Borromean windows of AABC and its parts, in Gaussian wells

Particles move in the three-dimensional continuum at zero total momentum, with H = Σkᵢpᵢ² + gΣxᵢⱼ v(rᵢⱼ), p = −i∇ and v(r) = −exp(−r²). Here k = ħ²/2m is 1/4 for A, 1/4 for B and 1 for C, and x is 0.8 for AA, 1 for AB, 2.5 for AC and 1.2 for BC. Like particles are bosons. For AAB, AAC, ABC and AABC, numbered as written, bound the critical g above which H has negative spectrum. Which can be bound while none of their parts is?

Bounds are rounded outwards (lower ones down, upper ones up), which can only narrow a proved window. The table's ratios come from the printed bounds, and are also rounded outwards.

Counting nodes at zero energy shows that p² + gv first binds at g₀ ∈ [2.684, 2.6841]. So a pair binds at g₀(kᵢ + kⱼ)/x, which is in [1.677, 1.678] for AA, [1.342, 1.343] for AB, [1.342, 1.343] for AC and [2.795, 2.796] for BC.
If the kinetic energy T is at least Σaᵢⱼpᵢⱼ², with each pᵢⱼ conjugate to rᵢⱼ, then H ≥ 0 for g ≤ g₀ min(a/x). The naive shares (kᵢ + kⱼ)/(number of bodies − 1) drop each pair's overall motion, and Hall and Post's (kᵢ + kⱼ)(mᵢ + mⱼ)/Σm do not. Better still, take a simplex with squared edges Dᵢⱼ, put (Dⱼₗ − Dᵢₗ)/2Dᵢⱼ of each spectator's pₗ into pᵢⱼ, match T whenever pᵢ = −pⱼ and the rest vanish, and tune D until a is nearly proportional to x. Shares and their equations are exact rationals, used unrounded, and decimals of a/x are rounded down. In the other direction, a trial state has negative energy above g = ⟨T⟩/⟨−Σxv⟩.

AAB. For AA and AB, the naive a/x = (5/16, 1/4) gives 0.671, and Hall and Post's (5/12, 1/3) gives 0.894. Edges D₁₂ = 23 and D₁₃ = 21 give p₁₂ = (p₁ − p₂)/2 and p₁₃ = (p₁ − p₃)/2 − (1/21)p₂. Matching needs
a₁₂ + 0.5998 a₁₃ ≈ 0.5
(1/4) a₁₂ + 1.2046 a₁₃ ≈ 0.5
so T ≈ 0.2868 p₁₂² + 0.3555 (p₁₃² + p₂₃²). Now a/x ≥ (0.3584, 0.3555), and nothing binds up to 0.954. A Gaussian with ⟨r²⟩ ≈ (3.19, 2.93) has ⟨T⟩ ≤ 0.7476 and ⟨Σxv⟩ ≤ −0.5382, so its energy is negative from g = 1.390.

AAC. For AA and AC, the naive a/x = (5/16, 1/4) gives 0.671, and Hall and Post's (5/9, 5/18) gives 0.745. Edges D₁₂ = 14 and D₁₃ = 19 give p₁₂ = (p₁ − p₂)/2 and p₁₃ = (p₁ − p₃)/2 + (5/38)p₂. Matching needs
a₁₂ + 0.2715 a₁₃ ≈ 0.5
(1/4) a₁₂ + 1.3989 a₁₃ ≈ 1.25
so T ≈ 0.2706 p₁₂² + 0.8452 (p₁₃² + p₂₃²). Now a/x ≥ (0.3381, 0.3380), and nothing binds up to 0.907. A Gaussian with ⟨r²⟩ ≈ (2.41, 3.15) has ⟨T⟩ ≤ 1.463 and ⟨Σxv⟩ ≤ −1.107, so its energy is negative from g = 1.322.

ABC. For AB, AC and BC, the naive a/x = (1/4, 1/4, 25/48) gives 0.671, and Hall and Post's (4/9, 5/18, 0.5787) gives 0.745. Edges D₁₂ = 34, D₁₃ = 55 and D₂₃ = 65 give p₁₂ = (p₁ − p₂)/2 + (5/34)p₃, p₁₃ = (p₁ − p₃)/2 + (31/110)p₂ and p₂₃ = (p₂ − p₃)/2 + (21/130)p₁. Matching needs
a₁₂ + 0.0476 a₁₃ + 0.1146 a₂₃ ≈ 0.5
0.1246 a₁₂ + a₁₃ + 0.4376 a₂₃ ≈ 1.25
0.4187 a₁₂ + 0.6112 a₁₃ + a₂₃ ≈ 1.25
so T ≈ 0.3981 p₁₂² + 0.9916 p₁₃² + 0.4772 p₂₃². Now a/x ≥ (0.3981, 0.3966, 0.3976), and nothing binds up to 1.064. A Gaussian with ⟨r²⟩ ≈ (2.31, 3.16, 3.91) has ⟨T⟩ ≤ 1.372 and ⟨Σxv⟩ ≤ −0.8792, so its energy is negative from g = 1.561.

AABC. For AA, AB, AC and BC, the naive a/x = (5/24, 1/6, 1/6, 0.3472) gives 0.447, and Hall and Post's (5/13, 4/13, 5/26, 0.4006) gives 0.516. Edges D₁₂ = 39, D₁₃ = 40, D₁₄ = 60 and D₃₄ = 67 give p₁₂ = (p₁ − p₂)/2, p₁₃ = (p₁ − p₃)/2 + (1/80)p₂ + (7/80)p₄, p₁₄ = (p₁ − p₄)/2 + (7/40)p₂ + (9/40)p₃ and p₃₄ = (p₃ − p₄)/2 + (10/67)(p₁ + p₂). Matching needs
a₁₂ + 0.4753 a₁₃ + 0.2113 a₁₄ ≈ 0.5
(1/4) a₁₂ + 1.2627 a₁₃ + (5/64) a₁₄ + 0.1230 a₃₄ ≈ 0.5
(1/4) a₁₂ + 0.1758 a₁₃ + 1.4556 a₁₄ + 0.4215 a₃₄ ≈ 1.25
0.6903 a₁₃ + 1.0513 a₁₄ + a₃₄ ≈ 1.25
so T ≈ 0.2225 p₁₂² + 0.2768 (p₁₃² + p₂₃²) + 0.6907 (p₁₄² + p₂₄²) + 0.3328 p₃₄². Now a/x ≥ (0.2781, 0.2767, 0.2762, 0.2773), and nothing binds up to 0.741. A Gaussian with ⟨r²⟩ ≈ (2.37, 2.49, 3.36, 3.84) has ⟨T⟩ ≤ 1.836 and ⟨Σxv⟩ ≤ −1.691, so its energy is negative from g = 1.086.

Sums of correlated Gaussians (their number and time in brackets) give upper bounds. The last column is the critical g relative to the g at which one of the cluster's pairs first binds, so it is at most 1.
cluster | critical g ≥ | ≤, small basis | ≤, large basis | ratio
AAB | 0.954 | 1.143 (8, 0.1 s) | 1.136 (32, 0.8 s) | [0.710, 0.847]
AAC | 0.907 | 1.086 (8, 0.09 s) | 1.082 (32, 0.8 s) | [0.675, 0.807]
ABC | 1.064 | 1.263 (8, 0.07 s) | 1.243 (32, 0.4 s) | [0.792, 0.927]
AABC | 0.741 | 0.938 (10, 0.2 s) | 0.932 (48, 3.4 s) | [0.551, 0.695]
AAB is bound with no bound part for 1.136 < g ≤ 1.342. AAC is bound with no bound part for 1.082 < g ≤ 1.342. ABC is bound with no bound part for 1.243 < g ≤ 1.342. AABC has negative spectrum before any pair does, but AAC is only excluded up to 0.907, so which of them binds first is undecided.